Be₂⁷⁺ at a bond length of 2, lowest δg state: bounding the mean inverse distance from a nucleus from both sides by a moment bootstrap

An electron moves around two fixed nuclei on the z axis: A, of charge 4, at z = −1, and B, of charge 4, at z = 1. Its distances are a from A and b from B. E is the lowest level with angular momentum 2 about the z axis. In atomic units, without the constant Coulomb energy between A and B,
  H = −∇²/2 + V, with V = −4/a − 4/b.
Take it as known from a trial state that E ≤ −2.57162. The trial state's other means are not bounds, however. The task is to bound the mean inverse distance from a nucleus in the exact state, without a basis set.

The configurations are |a − b| ≤ 2 ≤ a + b. Let c = (a² + b² − 4)/(2ab), the cosine of the angle between the directions to A and B. The lowest state is unique and has no nodes beyond those that its symmetry forces, so it is χ times a function of a and b that is symmetric in a and b, where χ = (x + iy)². As ∇²χ = 0, ∇²(χf) = χΔf, where Δf = ∇²f + 2∇χ·∇f/χ. Then
  |∇a|² = 1, |∇b|² = 1, ∇a·∇b = c, Δa = 6/a, Δb = 6/b.
The quantity to bound is the mean of O = 1/(2a) + 1/(2b). In the trial state, which comes from a large variational calculation, this mean is about 0.5279 (computed).

Let ψ be the lowest state, ⟨X⟩ the mean of X with weight |ψ|², and g = ∇ ln(ψ/χ). For any function f, ⟨f(H − E)⟩ = 0, which after integrating by parts reads
  ⟨f|g|²/2 + f(V − E) − Δf/4⟩ = 0.
For any vector field Y, integrating by parts gives
  ⟨Y·g + div Y/2⟩ = 0,
where div includes the weight |χ|², so that div(h∇v) = ∇h·∇v + hΔv. Here Y and ∇f must stay bounded near the charges, have no jumps, and grow at most like a power, so that no boundary term is left. The bootstrap keeps a few of these identities, forgets that they come from a wave function, and allows any probability distribution of the configuration and of g that satisfies them. The bound is the most extreme mean of any allowed distribution. An identity that this distribution already satisfies can't improve it alone. One that it violates may not either, if other distributions tie with it. To prove a bound, add the identities with multipliers, so that f and Y become sums. Completing the square in g gives
  ⟨f(V − E) − Δf/4 + div Y/2 − |Y|²/(2f)⟩ ≤ 0, provided that f ≥ 0.
As f ≥ 0, this stays true with E raised to −2.57162. Call the function in these brackets U. Then if O + U ≥ C everywhere, ⟨O⟩ ≥ C, and if O − U ≤ C everywhere, ⟨O⟩ ≤ C. “Proved” means that this was verified rigorously for all configurations by Bernstein subdivision. Proved bounds are rounded outwards. Limits are for ε → 0⁺, and a vanishing probability can still add to a mean that is large there. The distributions are rounded, so they meet even the kept identities only to within about 3% of their terms.

Each round scans a list of 16 simple identities for single additions, taking each f with its matching Y. It also looks for groups, by adding all the identities up to some degree and, if they gain, dropping the least useful in turn. It sets aside additions that gain too little, are numerically doubtful, or would bring more than 6 new identities or 14 in all. Of the rest it keeps the one with the largest estimate of ln(old gap/new gap)/(n + 1), even if another has a better bound. Here n is the number of identities added, and the gap is to the trial state's mean of O. Any other additions shown are picked afterwards, and only if their bounds are worse and don't nearly tie. The tests on the distributions also come afterwards, and play no part in the choice.

First the lower bound. Start with (1) and (2):
  (1) f = 1: ⟨|g|²⟩/2 − 4⟨1/a⟩ − 4⟨1/b⟩ − E = 0.
  (2) Y = ∇a + ∇b: ⟨∇a·g⟩ + ⟨∇b·g⟩ + 3⟨1/a⟩ + 3⟨1/b⟩ = 0.
With f = 0.237 and Y = 0.15∇a + 0.15∇b, ⟨O⟩ ≥ 0.419 is proved.
The allowed distribution with the smallest ⟨O⟩ is about this one (computed), which no wave function has:
  probability 1 at a = 4, b = 2 (on the axis, on the side of B), with g = −0.633∇a − 0.633∇b
  probability 0.093ε at a = 2 + ε, b = ε (at B), with g = −0.633∇a − 0.633∇b

Round 1. Some of the candidate identities, tested on this distribution with E = −2.57162:
  (3) f = a + b: ⟨(a + b)|g|²⟩/2 − 3⟨1/a⟩/2 − 3⟨1/b⟩/2 − 8 − 4⟨a/b⟩ − 4⟨b/a⟩ − E⟨a + b⟩ = 0.
    Here the left side is 4.8 − 0.4 − 0.9 − 8.0 − 8.7 − 2.0 + 15.4 ≈ 0.2.
  (4) Y = a∇b + b∇a: ⟨b∇a·g⟩ + ⟨a∇b·g⟩ + 3⟨a/b⟩ + 3⟨b/a⟩ + ⟨c⟩ = 0.
    Here the left side is −2.53 − 5.06 + 6.56 + 1.50 + 1.00 ≈ 1.47.
Adding identities to those kept so far would give (computed):
  (3) and (4): ⟨O⟩ ≥ 0.502
Keep (3) and (4). Leaving one of them out would give, for example (computed):
  (3) alone: no gain (meaning under about 1% of what is left to gain)
With f = 0.253 + 0.094a + 0.094b and Y = (0.2 + 0.2b)∇a + (0.2 + 0.2a)∇b, ⟨O⟩ ≥ 0.501 is proved.
The allowed distribution with the smallest ⟨O⟩ is about this one (computed), which no wave function has:
  probability 0.64 at a = 1.73, b = 1.73 (in the midplane), with g = −0.944∇a − 0.944∇b
  probability 0.36 at a = 4.06, b = 2.06 (on the axis, on the side of B), with g = −0.739∇a − 1.22∇b

Round 2. Some of the candidate identities, tested on this distribution with E = −2.57162:
  (5) Y = a∇a + b∇b: ⟨a∇a·g⟩ + ⟨b∇b·g⟩ + 7 = 0.
    Here the left side is −4.26 − 2.84 + 7.00 ≈ −0.10.
  (6) f = a²b + ab²: ⟨(a²b + ab²)|g|²⟩/2 − 3⟨a²/b⟩/2 − 7⟨a⟩/2 − 3⟨b²/a⟩/2 − 7⟨b⟩/2 − 4⟨a²⟩ − 8⟨ab⟩ − ⟨ac⟩ − 4⟨b²⟩ − ⟨bc⟩ − E⟨a²b + ab²⟩ = 0.
    Here the left side is 43.2 − 6.0 − 9.0 − 2.2 − 6.5 − 31.4 − 39.4 − 1.8 − 13.8 − 1.1 + 64.4 ≈ −3.6.
  (7) Y = a²b∇b + ab²∇a: ⟨ab²∇a·g⟩ + ⟨a²b∇b·g⟩ + 7⟨a²⟩/2 + 7⟨b²⟩/2 + 2⟨abc⟩ = 0.
    Here the left side is −16.3 − 28.1 + 27.5 + 12.1 + 7.3 ≈ 2.5.
  (8) f = ab: ⟨ab|g|²⟩/2 − 3⟨a/b⟩/2 − 3⟨b/a⟩/2 − 4⟨a⟩ − 4⟨b⟩ − ⟨c⟩/2 − E⟨ab⟩ = 0.
    Here the left side is 8.1 − 2.0 − 1.2 − 10.3 − 7.4 − 0.3 + 12.7 ≈ −0.4.
  (9) Y = ab∇a + ab∇b: ⟨ab∇a·g⟩ + ⟨ab∇b·g⟩ + ⟨a(7 + c)⟩/2 + ⟨b(7 + c)⟩/2 = 0.
    Here the left side is −8.31 − 8.31 + 9.91 + 7.03 ≈ 0.32.
  (10) Y = a²b∇a + ab²∇b: ⟨a²b∇a·g⟩ + ⟨ab²∇b·g⟩ + 8⟨ab⟩ + ⟨a²c⟩/2 + ⟨b²c⟩/2 = 0.
    Here the left side is −28.1 − 16.3 + 39.4 + 3.3 + 1.1 ≈ −0.6.
  (11) f = a² + b²: ⟨(a² + b²)|g|²⟩/2 − 7 − 4⟨a²/b⟩ − 4⟨a⟩ − 4⟨b²/a⟩ − 4⟨b⟩ − E⟨a² + b²⟩ = 0.
    Here the left side is 18.9 − 7.0 − 16.0 − 10.3 − 5.9 − 7.4 + 29.0 ≈ 1.3.
  (12) Y = a²∇b + b²∇a: ⟨b²∇a·g⟩ + ⟨a²∇b·g⟩ + 3⟨a²/b⟩ + 3⟨b²/a⟩ + ⟨ac⟩ + ⟨bc⟩ = 0.
    Here the left side is −5.4 − 14.0 + 12.0 + 4.5 + 1.8 + 1.1 ≈ 0.0.
  (13) Y = a²∇a + b²∇b: ⟨a²∇a·g⟩ + ⟨b²∇b·g⟩ + 4⟨a⟩ + 4⟨b⟩ = 0.
    Here the left side is −14.0 − 5.4 + 10.3 + 7.4 ≈ −1.7.
Adding identities to those kept so far would give (computed):
  (5): ⟨O⟩ ≥ 0.5062
  (8) and (9): no gain
  (6), (7) and (10): ⟨O⟩ ≥ 0.5255
  (11), (12) and (13): ⟨O⟩ ≥ 0.5241
Keep (6), (7) and (10). Leaving one of them out would give, for example (computed):
  (6) and (7) alone: ⟨O⟩ ≥ 0.5141
  (6) and (10) alone: no gain
With f = 0.8154 + 0.128a + 0.128b + 0.0045a²b + 0.0045ab² and Y = (0.695 + 0.33b − 0.013a²b + 0.023ab²)∇a + (0.695 + 0.33a + 0.023a²b − 0.013ab²)∇b, ⟨O⟩ ≥ 0.5253 is proved.
The allowed distribution with the smallest ⟨O⟩ is about this one (computed), which no wave function has:
  probability 0.363 at a = 1.59, b = 1.59 (in the midplane), with g = −∇a − ∇b
  probability 0.35 at a = 3.3, b = 2.5 (on the side of B), with g = −0.925∇a − 1.21∇b
  probability 0.25 at a = 2.43, b = 1.4 (on the side of B), with g = −0.85∇a − 1.19∇b
  probability 0.037 at a = 2.74, b = 0.74 (on the axis, on the side of B), with g = −0.697∇a − 1.32∇b

Round 3. Some of the candidate identities, tested on this distribution with E = −2.57162:
  (9) as above.
    Here the left side is −8.01 − 8.30 + 9.29 + 6.93 ≈ −0.09.
  (13) as above.
    Here the left side is −11.1 − 6.2 + 9.8 + 7.3 ≈ −0.2.
  (8) as above.
    Here the left side is 8.6 − 2.1 − 1.2 − 9.8 − 7.3 − 0.3 + 12.2 ≈ 0.1.
Adding identities to those kept so far would give (computed):
  (13): ⟨O⟩ ≥ 0.52567
  (8) and (9): ⟨O⟩ ≥ 0.52630
Keep (8) and (9). Leaving one of them out would give, for example (computed):
  (9) alone: ⟨O⟩ ≥ 0.52555
  (8) alone: ⟨O⟩ ≥ 0.52558
With f = 0.37285 + 0.0463a + 0.0463b + 0.073ab and Y = (0.273 + 0.14b + 0.08ab − 0.018a²b + 0.018ab²)∇a + (0.273 + 0.14a + 0.08ab + 0.018a²b − 0.018ab²)∇b, ⟨O⟩ ≥ 0.52626 is proved.
The allowed distribution with the smallest ⟨O⟩ is about this one (computed), which no wave function has:
  probability 0.59 at a = 2.08, b = 1.26 (on the side of B), with g = −0.863∇a − 1.13∇b
  probability 0.41 at a = 3.2, b = 2.4 (on the side of B), with g = −0.933∇a − 1.21∇b
  probability 0.064ε³ at a = 1/ε + 2, b = 1/ε (far away, on the axis, on the side of B), with g = −0.603∇a − 1.59∇b

Round 4. Some of the candidate identities, tested on this distribution with E = −2.57162:
  (5) as above.
    Here the left side is −4.03 − 2.98 + 7.00 ≈ −0.01.
  (13) as above.
    Here the left side is −11.1 − 5.9 + 10.2 + 6.9 ≈ 0.1.
  (14) f = a³ + b³: ⟨(a³ + b³)|g|²⟩/2 − 6⟨a⟩ − 6⟨b⟩ − 4⟨a³/b⟩ − 4⟨a²⟩ − 4⟨b³/a⟩ − 4⟨b²⟩ − E⟨a³ + b³⟩ = 0.
    Here the left side is 48.3 − 15.2 − 10.4 − 39.2 − 27.0 − 9.4 − 13.2 + 66.1 ≈ 0.0.
  (15) Y = a³∇b + b³∇a: ⟨b³∇a·g⟩ + ⟨a³∇b·g⟩ + 3⟨a³/b⟩ + 3⟨b³/a⟩ + 3⟨a²c⟩/2 + 3⟨b²c⟩/2 = 0.
    Here the left side is −12.3 − 33.9 + 29.4 + 7.0 + 6.3 + 3.3 ≈ −0.2.
  (16) Y = a³∇a + b³∇b: ⟨a³∇a·g⟩ + ⟨b³∇b·g⟩ + 9⟨a²⟩/2 + 9⟨b²⟩/2 = 0.
    Here the left side is −32.1 − 12.8 + 30.4 + 14.8 ≈ 0.3.
  (12) as above.
    Here the left side is −5.6 − 11.8 + 11.3 + 3.6 + 1.5 + 1.0 ≈ 0.0.
  (11) as above.
    Here the left side is 18.2 − 7.0 − 15.1 − 10.2 − 4.8 − 6.9 + 25.8 ≈ 0.0.
Adding identities to those kept so far would give (computed):
  (14), (15) and (16): ⟨O⟩ ≥ 0.52648
  (5): ⟨O⟩ ≥ 0.52652
  (5), (12) and (13): ⟨O⟩ ≥ 0.52681
  (11), (12) and (13): ⟨O⟩ ≥ 0.52654
Keep (5), (12) and (13). Leaving one of them out would give, for example (computed):
  (5) and (13) alone: ⟨O⟩ ≥ 0.52657
  (5) and (12) alone: ⟨O⟩ ≥ 0.52652
With f = 0.30194 + 0.10413a + 0.10413b + 0.047ab + 0.00001a²b + 0.00001ab² and Y = (0.2215 + 0.08a + 0.17b − 0.01a² + 0.05ab + 0.013b² − 0.014a²b + 0.014ab²)∇a + (0.2215 + 0.17a + 0.08b + 0.013a² + 0.05ab − 0.01b² + 0.014a²b − 0.014ab²)∇b, ⟨O⟩ ≥ 0.52677 is proved.

Now the upper bound. Start with (1) and (2).
With f = 0.25 and Y = 0.5∇a + 0.5∇b, ⟨O⟩ ≤ 1.36 is proved.
The allowed distribution with the largest ⟨O⟩ is about this one (computed), which no wave function has:
  probability 1 at a = 4, b = 2 (on the axis, on the side of B), with g = −2∇a − 2∇b
  probability 2ε at a = 2 + ε, b = ε (at B), with g = −2∇a − 2∇b

Round 1. Some of the candidate identities, tested on this distribution with E = −2.57162:
  (3) as above.
    Here the left side is 48.0 − 0.4 − 3.8 − 8.0 − 24.0 − 2.0 + 15.4 ≈ 25.2.
  (8) as above.
    Here the left side is 64.0 − 9.0 − 0.8 − 16.0 − 8.0 − 0.5 + 20.6 ≈ 50.3.
  (9) as above.
    Here the left side is −32.0 − 32.0 + 16.0 + 8.0 ≈ −40.0.
  (4) as above.
    Here the left side is −8.0 − 16.0 + 18.0 + 1.5 + 1.0 ≈ −3.5.
Adding identities to those kept so far would give (computed):
  (8) and (9): no gain
  (3) and (4): ⟨O⟩ ≤ 0.63
Keep (3) and (4). Leaving one of them out would give, for example (computed):
  (3) alone: no gain
With f = 0.067 + 0.14a + 0.14b and Y = (0.2 + 0.3b)∇a + (0.2 + 0.3a)∇b, ⟨O⟩ ≤ 0.63 is proved.
The allowed distribution with the largest ⟨O⟩ is about this one (computed), which no wave function has:
  probability 0.51 at a = 3.4, b = 1.4 (on the axis, on the side of B), with g = −0.839∇a − 1.65∇b
  probability 0.49 at a = 1.33, b = 1.33 (in the midplane), with g = −1.36∇a − 1.36∇b

Round 2. Some of the candidate identities, tested on this distribution with E = −2.57162:
  (8) as above.
    Here the left side is 8.91 − 2.59 − 1.05 − 9.54 − 5.46 − 0.22 + 8.47 ≈ −1.48.
  (9) as above.
    Here the left side is −7.07 − 7.07 + 9.17 + 5.09 ≈ 0.12.
  (5) as above.
    Here the left side is −5.09 − 2.55 + 7.00 ≈ −0.64.
Adding identities to those kept so far would give (computed):
  (8) and (9): no gain
  (5): ⟨O⟩ ≤ 0.582
Keep (5). With f = 0.78 and Y = (0.9 − 0.2a + 0.2b)∇a + (0.9 + 0.2a − 0.2b)∇b, ⟨O⟩ ≤ 0.584 is proved.
The allowed distribution with the largest ⟨O⟩ is about this one (computed), which no wave function has:
  probability 1 at a = 2.26, b = 1.39 (on the side of B), with g = −0.931∇a − 1.38∇b
  probability 0.14ε at a = 1/ε + 2, b = 1/ε (far away, on the axis, on the side of B), with g = −0.641∇a − 1.67∇b

Round 3. Some of the candidate identities, tested on this distribution with E = −2.57162:
  (11) as above.
    Here the left side tends to +∞.
  (12) as above.
    Here the left side tends to −∞.
  (13) as above.
    Here the left side tends to −∞.
  (14) as above.
    Here the left side tends to +∞.
  (15) as above.
    Here the left side tends to −∞.
  (16) as above.
    Here the left side tends to −∞.
  (6) as above.
    Here the left side tends to +∞.
  (7) as above.
    Here the left side tends to −∞.
  (10) as above.
    Here the left side tends to −∞.
Adding identities to those kept so far would give (computed):
  (11), (12) and (13): ⟨O⟩ ≤ 0.536
  (14), (15) and (16): ⟨O⟩ ≤ 0.538
  (6), (7) and (10): ⟨O⟩ ≤ 0.542
Keep (11), (12) and (13). Leaving one of them out would give, for example (computed):
  (11) and (13) alone: ⟨O⟩ ≤ 0.538
  (11) and (12) alone: ⟨O⟩ ≤ 0.548
With f = 1.7613 − 0.32a − 0.32b + 0.03a² + 0.03b² and Y = (1.608 − 0.63a + 0.13b + 0.07a² − 0.034b²)∇a + (1.608 + 0.13a − 0.63b − 0.034a² + 0.07b²)∇b, ⟨O⟩ ≤ 0.5367 is proved.
The allowed distribution with the largest ⟨O⟩ is about this one (computed), which no wave function has:
  probability 0.589 at a = 2.1, b = 1.2 (on the side of B), with g = −0.796∇a − 1.22∇b
  probability 0.36 at a = 2.73, b = 2.73 (in the midplane), with g = −1.11∇a − 1.11∇b
  probability 0.051 at a = 3.9, b = 1.9 (on the axis, on the side of B), with g = −0.723∇a − 1.39∇b

Round 4. Some of the candidate identities, tested on this distribution with E = −2.57162:
  (8) as above.
    Here the left side is 8.7 − 2.2 − 1.1 − 9.7 − 7.1 − 0.3 + 11.7 ≈ 0.0.
  (9) as above.
    Here the left side is −7.80 − 8.20 + 9.15 + 6.79 ≈ −0.06.
  (6) as above.
    Here the left side is 43.1 − 5.3 − 8.5 − 2.2 − 6.3 − 24.2 − 36.4 − 1.4 − 14.9 − 1.1 + 55.9 ≈ −1.3.
  (14) as above.
    Here the left side is 48.0 − 14.5 − 10.7 − 35.3 − 24.2 − 13.0 − 14.9 + 63.0 ≈ −1.6.
  (15) as above.
    Here the left side is −16.1 − 28.7 + 26.5 + 9.8 + 5.5 + 3.7 ≈ 0.7.
  (16) as above.
    Here the left side is −27.3 − 16.4 + 27.3 + 16.7 ≈ 0.3.
  (10) as above.
    Here the left side is −21.1 − 18.3 + 36.4 + 1.8 + 1.2 ≈ 0.0.
Adding identities to those kept so far would give (computed):
  (14), (15) and (16): ⟨O⟩ ≤ 0.5363
  (6), (8), (9) and (10): ⟨O⟩ ≤ 0.5306
  (8) and (9): ⟨O⟩ ≤ 0.5346
  (9): ⟨O⟩ ≤ 0.5360
Keep (6), (8), (9) and (10). Leaving one of them out would give, for example (computed):
  (6), (8) and (9) alone: ⟨O⟩ ≤ 0.5346
  (6), (8) and (10) alone: no gain
With f = 0.9847 + 0.2335a + 0.2335b − 0.001a² − 0.326ab − 0.001b² + 0.0203a²b + 0.0203ab² and Y = (0.998 + 0.08a + 0.45b − 0.026a² − 0.35ab + 0.013b² + 0.046a²b)∇a + (0.998 + 0.45a + 0.08b + 0.013a² − 0.35ab − 0.026b² + 0.046ab²)∇b, ⟨O⟩ ≤ 0.5308 is proved.

Together, 0.52677 ≤ ⟨O⟩ ≤ 0.5308.